Three protons in the 0h11/2 shell with a delta force: bounds on the lowest I = 11/2 level

Three protons occupy one j = 11/2 orbit, a finite basis of 12 states, as in the simplest model of ¹⁴⁹Ho on a ¹⁴⁶Gd core. In MeV,
H = −2 n₀ − 0.49 n₂ − 0.26 n₄ − 0.16 n₆ − 0.11 n₈ − 0.06 n₁₀,
where n_J counts the pairs of angular momentum J = 0, 2, …, 10. The pair energies are those of an attractive contact force, scaled and rounded. Bound E, the lowest of the two levels with total spin I = 11/2.

After allowing for any numerical error, bounds are rounded outwards (lower ones down, upper ones up), and the certificate's collected terms down. Gaps and percentages come from the printed numbers.

⟨H⟩ depends only on the mean n_J ≥ 0, so minimizing it under any conditions that every state obeys bounds E from below. There are 3·2/2 = 3 pairs, so E ≥ 3·(−2) = −6. Written as a sum over pairs, I² fixes X = 6 n₂ + 20 n₄ + 42 n₆ + 72 n₈ + 110 n₁₀ at I(I + 1) + 3·1·j(j + 1) = 143/4 + 429/4 = 143. These sum rules give −3.478, at n₀ = 17/10 and n₁₀ = 13/10.

The square of the rank-k multipole operator (k = 2, …, 11) can't be negative. Recoupled into pairs, it is G_k = 3 + 2 Σ R_k(J) n_J ≥ 0, with R_k(J) = −12{11/2 11/2 J; 11/2 11/2 k} (a 6j symbol). With v particles unpaired (the seniority), the quasi-spin Casimir gives n₀ = (3 − v)(11 − v)/24. The levels divide into 1 with v = 1 and 1 with v = 3, so n₀ ≤ 5/6.

Of these 11 inequalities the minimum violates six. Each step imposes the violated one that raises the bound most. Only the closest runners-up are named, and bounds come from the unrounded minima.
1. Imposing n₀ ≤ 5/6 gives E ≥ −2.191, at n₀ = 5/6, n₂ = 11/12 and n₁₀ = 5/4. In its place, G₃ (which was −1.5) would give −2.805, G₅ (which was −1.3) would give −2.942 and G₁₁ (which was −0.40) would give −3.118.
2. G₃ = 3 − (6006 n₀ + 3198 n₂ − 1058 n₄ − 2730 n₆ + 294 n₈ + 2574 n₁₀)/3003 is −5/7 there. Imposing G₃ ≥ 0 gives E ≥ −2.123, at n₀ = 5/6, n₂ ≈ 0.671, n₆ ≈ 0.376 and n₁₀ ≈ 1.12.
Now all 11 hold. For a certificate, subtract the conditions with rounded multipliers, collect terms, and give all 3 pairs the lowest coefficient:
H ≥ H − 1.4 (5/6 − n₀) − 0.0952 G₃ − 0.00394 (X − 143)
≥ −0.8889 − 0.4096 n₀ − 0.4123 n₂ − 0.3724 n₄ − 0.4121 n₆ − 0.3844 n₈ − 0.4118 n₁₀
≥ −0.8889 − 3·0.4123 ≥ −2.126. The unrounded certificate, which isn't printed, proves the stronger −2.123.
Leaving out one group at a time, the linear program falls to −2.712 without seniority and to −2.191 without the odd-rank G_k, and can spare the even-rank G_k.

Trial states in this sector bound E from above. The one of seniority 1, with n_J ≈ 0.83, 0.17, 0.30, 0.43, 0.57, 0.70, gives E ≤ −1.999. One of greatest G₂, with n_J ≈ 0.67, 0.03, 1.01, 0.26, 0.04, 0.99, gives E ≤ −1.722. The best I = 11/2 vector in 10 determinants (5 ms), with n_J ≈ 0.83, 0.17, 0.30, 0.43, 0.57, 0.70, gives E ≤ −2.000. The best vector's excess of 0.126 MeV over −2.126 comes from the certificate's terms (multiplier times value in the unrounded state), led by 0.0952·1.00 for G₃ (76%), 0.0279·0.570 for n₈ (13%) and 0.0399·0.297 for n₄ (9%).

For O of the form a†a†a† (T1) or a†a†a (T2), the three-body terms of O†O + OO† ≥ 0 cancel, which leaves 28 matrix conditions on the n_J, of size ≤ 6. Step 2 violates eight, above all T2 at rank 5/2. That one implies −83 n₀ + n₂ + 204 n₄ + 75 n₆ + 134 n₈ − 23 n₁₀ ≥ 0, where step 2 has −66, and this cut alone gives −2.107. With all 28, a minimum (uncertified) has n_J ≈ 0.83, 0.49, 0.17, 0.22, 0.38, 0.91.
conditions | E ≥ | gap | time
sum rules | −3.478 | 102% | <1 ms
linear program | −2.123 | 8.5% | <1 ms
+ T1 | −2.123 | 8.5% | 20 ms
+ T2 | −2.082 | 5.6% | 40 ms
Gaps to the upper bound are shares of the 1.455 MeV of binding below −0.545, the mean energy of all states. So −2.082 ≤ E ≤ −2.000 MeV, with the lower bound from the T2 row, whose own certificate isn't printed.

Nearby spins have these numbers of levels, two lower bounds and upper bound.
I | levels | linear program | + T1, T2 | E ≤
3/2 | 1 | −1.09 | −0.99 | −0.54
5/2 | 1 | −1.07 | −0.98 | −0.60
7/2 | 1 | −1.04 | −0.96 | −0.74
9/2 | 2 | −1.00 | −0.93 | −0.89
11/2 | 2 | −2.13 | −2.09 | −2.00
13/2 | 1 | −0.90 | −0.84 | −0.66
15/2 | 2 | −0.84 | −0.78 | −0.67
17/2 | 1 | −0.77 | −0.71 | −0.42
The ground state lies at or below −2.00. Run on all 12 possible spins, listed or not, the linear program proves that it has I = 11/2, the least bound among the rest being −1.09 at I = 3/2.